Exact dimer ground states of a spin-(3/2, 3/2, ½) chain with one dimer and a lone spin per cell

Each cell n ∈ ℤ has spins aₙ, bₙ and cₙ of lengths 3/2, 3/2 and ½ (ħ = 1), in that order. With Tₙ = aₙ + bₙ,

H = D + λV, D = Σₙ 0.5 Tₙ², V = Σₙ [bₙ·Tₙ₊₁ + cₙ·Tₙ₊₁ + bₙ₊₁·Tₙ].

Singlets on these dimers have energy 0. Bracket the range −λ₋ ≤ λ ≤ λ₊ in which no state is lower.

Bounds are rounded outwards (lower ones down, upper ones up), but values after ≈ are rounded to the nearest. Percentages come from the printed bounds.

If C is a spin, or a sum of spins, outside a dimer of total spin T, and has length at most ℓ, then −r T²/2 ≤ C·T ≤ ℓ T²/2, with r = 1 for ℓ = ½ and ℓ + 1 otherwise, the triplet being the worst case. H ≥ 0 as long as each dimer's term in D pays for its terms in λV.

For λ > 0, the terms of V, grouped by dimer, obey (bₙ₋₁ + cₙ₋₁ + bₙ₊₁)·Tₙ ≥ −(9/2) Tₙ²/2, so λ₊ ≥ 2/9.

Any state with ⟨λV⟩ < 0 wins once |λ| > ⟨D⟩/|⟨V⟩|. Trial states that gained little or nothing are left out. As a product state that repeats every two cells, couple c₁ + b₂ (spin 2) with a₂ to total spin ½, pointing down, so that ⟨c₁·a₂⟩ = −9/8, ⟨a₂·b₂⟩ = −27/8, ⟨cᶻ₁⟩ = −1/4, ⟨bᶻ₂⟩ = −3/4 and ⟨aᶻ₂⟩ = 1/2; likewise c₂ + b₃ with a₃, pointing up. Per cell this has ⟨D⟩ = 3/8 and ⟨V⟩ = −3/4, so λ₊ ≤ 1/2. The best state of a finite run, with singlets and unpolarized lone spins elsewhere, gives λ₊ ≤ 0.4138 on a₁…b₂ (total spin ½) and 0.3564 on c₁…b₃ (0). Matrix-product states of bond dimension χ give λ₊ ≤ 1.5638/4.5439 ≤ 0.3442 (χ = 4), 0.9037/3.0130 ≤ 0.3 (χ = 8), 0.4951/1.7449 ≤ 0.2838 (χ = 16) and 0.4701/1.6711 ≤ 0.2814 (χ = 32). Sharing each term among its copies in a cluster, equally or optimally, gives these lower bounds on λ₊:

best cluster tried of each length | equal shares | optimized | short of 0.2814 by | time
a₁…b₂ | 0.206 | 0.211 | 25% | 0.05 s
c₁…b₃ | 0.211 | 0.211 | 25% | 0.07 s
b₁…b₃ | 0.206 | 0.231 | 18% | 0.8 s
b₁…c₃ | 0.206 | 0.231 | 18% | 3 s

So 0.231 ≤ λ₊ ≤ 0.2814. The lower bound comes from the row b₁…b₃, and the upper from the state with χ = 32, by separate certificates that are not printed.

For λ < 0, the terms of −V, grouped by dimer, obey −(bₙ₋₁ + cₙ₋₁ + bₙ₊₁)·Tₙ ≥ −(7/2) Tₙ²/2, so λ₋ ≥ 2/7. H is also the sum of the translates of

0.2 T₁² + 0.3 T₂² + λ[b₁·T₂ + c₁·T₂ + b₂·T₁],

which on a₁…b₂ first turns negative at |λ| = 0.4095 for total spin ½, 0.3067 for 3/2, 0.3621 for 5/2 and 0.4185 for 7/2 (and no sooner for any other), so λ₋ ≥ 0.306.

As a product state that repeats every cell, point a₁, b₁, c₁ up. Per cell this has ⟨D⟩ = 6 and ⟨V⟩ = 21/2, so λ₋ ≤ 4/7 ≈ 0.5714. Finite runs give λ₋ ≤ 0.5414 on c₁…b₃ (total spin 2). Matrix-product states give λ₋ ≤ 4.0845/7.9573 ≤ 0.5134 (χ = 1), 2.7973/6.1816 ≤ 0.4526 (χ = 4), 1.2981/3.3990 ≤ 0.382 (χ = 8), 0.6895/1.9306 ≤ 0.3572 (χ = 16) and 0.6712/1.8822 ≤ 0.3567 (χ = 32). The shares printed above for a₁…b₂ are rounded, so its optimized bound below is higher. Clusters give these lower bounds on λ₋:

best cluster tried of each length | equal shares | optimized | short of 0.3567 by | time
a₁…b₂ | 0.302 | 0.307 | 14% | 0.05 s
c₁…b₃ | 0.309 | 0.309 | 13% | 0.06 s
b₁…b₃ | 0.273 | 0.311 | 13% | 0.6 s
b₁…c₃ | 0.273 | 0.311 | 13% | 2 s

So 0.311 ≤ λ₋ ≤ 0.3567. The lower bound comes from the row b₁…b₃, and the upper from the state with χ = 32, by separate certificates that are not printed.